Width of the third band of the optical lattice −8 cos 2x

An atom on the infinite line has H = −d²/dx² + V with V = −8 cos 2x, of period π, in recoil units. Bound the width of band 3, counting the lowest as 1.

Bounds are rounded outwards (lower ones down, upper ones up). Percentages, and bounds on the width for this V, come from the printed numbers.

V is even, so by Floquet theory gap n lies between the levels aₙ and bₙ that grow out of cos nx and sin nx. Band 3 runs from max(a₂, b₂) to min(a₃, b₃), and bounding all four as below shows that these are a₂ and a₃. Adding the amplitudes gives V ≥ v = −8.

a₂ is the second level among 1, cos 2x, cos 4x, …, where
V × 1 = −8 cos 2x
V cos 2x = −4 − 4 cos 4x
V cos 4x = −4 cos 2x − 4 cos 6x
Twice the mean of f(H − E)g, for f and g up to cos 4x, is the matrix

  [−2E, −8, 0]
  [−8, 4 − E, −4]
  [0, −4, 16 − E]

At E = 6.89 its pivots in Gaussian elimination (exact in sign) are −13.8, 1.75 and −0.00986. As two are negative, min–max gives a₂ < 6.89. On the omitted waves H − E ≥ q² + v − E, where q ≥ 6 is the wave number. So the Schur complement is at least the matrix minus Σ uuᵀ/(q² + v − E), with u each wave's column of couplings. For the lower bound take E = 6.8:

omitted | u | denominator
cos 6x | (0, 0, −4) | 36 − 8 − 6.8 = 21.2

The entries that change are
(3, 3): 9.2 − 16/21.2 ≈ 8.4453

The pivots become −13.6, 1.91 and 0.0502. As only one is negative, a₂ ≥ 6.8.

a₃ is the second level among cos x, cos 3x, cos 5x, …, where
V cos x = −4 cos x − 4 cos 3x
V cos 3x = −4 cos x − 4 cos 5x
V cos 5x = −4 cos 3x − 4 cos 7x
Up to cos 5x the matrix is

  [−3 − E, −4, 0]
  [−4, 9 − E, −4]
  [0, −4, 25 − E]

At E = 9.29 its pivots are −12.3, 1.01 and −0.102. As two are negative, a₃ < 9.29. For the lower bound take E = 9.25:

omitted | u | denominator
cos 7x | (0, 0, −4) | 49 − 8 − 9.25 = 31.75

The entries that change are
(3, 3): 15.75 − 16/31.75 ≈ 15.2461

The pivots become −12.3, 1.06 and 0.0963. As only one is negative, a₃ ≥ 9.25.

So 2.36 ≤ a₃ − a₂ ≤ 2.49. With other numbers of waves in each sector:

waves | a₂ | a₃ | uncertainty/width | time
2 | [5.0, 8.1] | [8.5, 10.3] | 201% | 2 ms
3 | [6.805, 6.889] | [9.255, 9.285] | 4.7% | 2 ms
4 | [6.82897, 6.82968] | [9.26142, 9.26158] | 0.036% | 2 ms
5 | [6.8290746, 6.8290767] | [9.26144611, 9.26144640] | 9.8×10⁻⁵% | 2 ms

The width therefore lies in [2.43236941, 2.43237180], about 49% of the free value 9 − 4.

A band's Wannier function is centred on x = 0 if its two edges have the same parity, and on π/2 otherwise (Kohn, Zak). Certified with up to 24 waves, and rounded outwards:

band | bottom | top | centre
1 | a₀ ≥ −4.281 | a₁ ≤ −4.259 | 0
2 | b₁ ≥ 2.318 | b₂ ≤ 2.747 | 0
3 | a₂ ≥ 6.829 | a₃ ≤ 9.262 | 0
4 | b₃ ≥ 10.671 | b₄ ≤ 16.453 | 0
5 | a₄ ≥ 16.649 | a₅ ≤ 25.331 | 0

Changing one amplitude:

amplitude of cos 2x | width of band 3
−2 | [4.67, 4.68]
−4 | [3.96, 3.97]
−8 | [2.43, 2.44]
−16 | [0.594, 0.595]